A spin-6 Bose gas with collision energies 0, 3, 3, 3, 1, 4, 4: bounds for all particle numbers

N bosons of spin f = 6 share one spatial mode, so each has 13 states. With n_F the number of pairs of total spin F = 0, 2, 4, 6, 8, 10, 12,
H = 3 n₂ + 3 n₄ + 3 n₆ + n₈ + 4 n₁₀ + 4 n₁₂.
Bound the ground-state energy E_N for every N, and the energy per pair e = lim 2E_N/N².

Bounds are rounded outwards (lower ones down, upper ones up), and the certificate's constant and x_F terms down. Gaps and percentages come from the printed numbers, and pair fractions are rounded to sum to 1.

The energy per pair is linear in the fractions x_F of pairs with each F, and any condensate bounds it from above. In one Zeeman state the x_F are squared Clebsch–Gordan coefficients, and the energies are about 4 for |6⟩, 4 for |5⟩, 2.985 for |4⟩, 3.199 for |3⟩, 3.219 for |2⟩, 3.222 for |1⟩ and 2.992 for |0⟩. The lowest has x = (0, 0, 0, 0, 45/133, 110/437, 66/161). Among all superpositions of two Zeeman states, the following have the two lowest interior minima. The state √p |4⟩ + √(1 − p) |−4⟩ has at most (397/133) p² + (397/133) (1 − p)² + 3.70279 p(1 − p), which is at most 2.4182 at p = 1/2. The state √p |6⟩ + √(1 − p) |0⟩ has at most 4 p² + 2.99171 (1 − p)² + (1418/323) p(1 − p), which is at most 2.7478 at p = 0.306. Varying all 13 amplitudes gives e ≤ 2.4063, with x ≈ (0.077, 0, 0.136, 0.002, 0.383, 0.198, 0.204).

For k = 1, …, 12, the rank-k multipole's square, N + 2 Σ R_k(F) n_F with the 6j symbol R_k(F) = 13{6 6 F; 6 6 k}, isn't negative. So G_k = Σ R_k(F) x_F ≥ −1/(N − 1), which tends to 0. Minimizing over the x_F under such conditions bounds e from below. Start from e ≥ 0 at x₀ = 1, and each time impose the violated one that gains most. Only the closest runners-up are named, and bounds come from the unrounded minima.
1. G₅ = (−5236 x₀ − 578 x₂ + 2320 x₄ − 903 x₆ − 930 x₈ + 1749 x₁₀ + 484 x₁₂)/5236 is −1 there. Imposing G₅ ≥ 0 gives e ≥ 1.5723, at x₄ = 93/325 and x₈ = 232/325. In its place, G₁ (which was −1.0) would give 1.4285, G₁₁ (which was −1.0) would give 0.9739 and G₇ (which was −1.0) would give 0.9290.
2. G₁ = (−42 x₀ − 39 x₂ − 32 x₄ − 21 x₆ − 6 x₈ + 13 x₁₀ + 36 x₁₂)/42 is −0.32 there. Imposing G₁ ≥ 0 gives e ≥ 2.0215, at x₄ ≈ 0.012, x₈ ≈ 0.656 and x₁₀ ≈ 0.332. In its place, G₆ (which was −0.31) would give 1.9370 and G₂ (which was −0.24) would give 1.7240.
3. G₂ = (770 x₀ + 609 x₂ + 280 x₄ − 105 x₆ − 370 x₈ − 275 x₁₀ + 484 x₁₂)/770 is −0.429 there. Imposing G₂ ≥ 0 gives e ≥ 2.1740, at x₀ ≈ 0.015, x₄ ≈ 0.187, x₈ ≈ 0.527 and x₁₂ ≈ 0.271. In its place, G₆ (which was −0.085) would give 2.1516.
4. G₆ = (14212 x₀ − 1938 x₂ − 3800 x₄ + 5253 x₆ − 4710 x₈ + 5797 x₁₀ + 484 x₁₂)/14212 is −0.20 there. Imposing G₆ ≥ 0 gives e ≥ 2.4007, at x₀ ≈ 0.077, x₄ ≈ 0.137, x₈ ≈ 0.385, x₁₀ ≈ 0.197 and x₁₂ ≈ 0.204.
All 12 now hold. As Σ x_F = 1,
3 x₂ + 3 x₄ + 3 x₆ + x₈ + 4 x₁₀ + 4 x₁₂ ≥ 2.40067 + 3.197 G₅ + 0.992 G₁ + 0.6603 G₂ + 1.128 G₆ + 1.50496 x₂ + 1.31979 x₆,
so for every N, 2.40067 N(N − 1) − 5.9773 N ≤ 2E_N ≤ 2.4063 N(N − 1). This certificate is rounded. The unrounded one, which isn't printed, proves the stronger 2.4007.

Unrounded, the best condensate has, for k ≤ 8, G₁ ≈ 0, G₂ ≈ 0, G₃ ≈ 0, G₄ ≈ 0.20, G₅ ≈ 0, G₆ ≈ 0.0023, G₇ ≈ 0, G₈ ≈ 0.29. With its energy rounded up to 2.4063, the excess of 0.00563 over 2.40067 comes from the certificate's terms (multiplier times value in the unrounded state), led by 1.31979·0.00225 for x₆ (53%) and 1.128·0.00225 for G₆ (45%). The other 2% is rounding.

Any q of the bosons have at least the q-particle ground energy, so that energy per pair also bounds e. It can be taken for the plain H, or after subtracting the best multiples of the G_k.
q | levels | e ≥, plain | e ≥, with G_k | gap | time
2 | 7 | 0.0000 | 2.4007 | 0.81% | 2 ms
3 | 25 | 1.3509 | 2.4007 | 0.81% | 0.1 s
4 | 86 | 1.3509 | 2.4007 | 0.81% | 0.6 s
6 | 676 | 1.7968 | 2.4019 | 0.64% | 4 s
Gaps are shares of 282/91 − 2.4063, the gain over the mean pair energy. So 2.4019 ≤ e ≤ 2.4063, with the lower bound from the row q = 6, whose own certificate isn't printed. With the energy capped at that upper bound, the linear program proves that the optimal condensate has 0.075 ≤ x₀ and a spin per boson, √(42 G₁), of at most 0.44.

At finite N, the bounds on E_N are:
N | ≥ (same certificate) | ≥ (linear program at this N) | ≤ (diagonalization) | ≤ (condensate)
4 | 2.4 | 4.8 | 8.2 | 14.5
5 | 9.0 | 10.0 | 17.9 | 24.1
6 | 18.0 | 18.6 | 27.0 | 36.1
8 | 43.3 | 43.3 | 55.3 | 67.4
9 | 59.5 | 59.5 | 74.6 | 86.7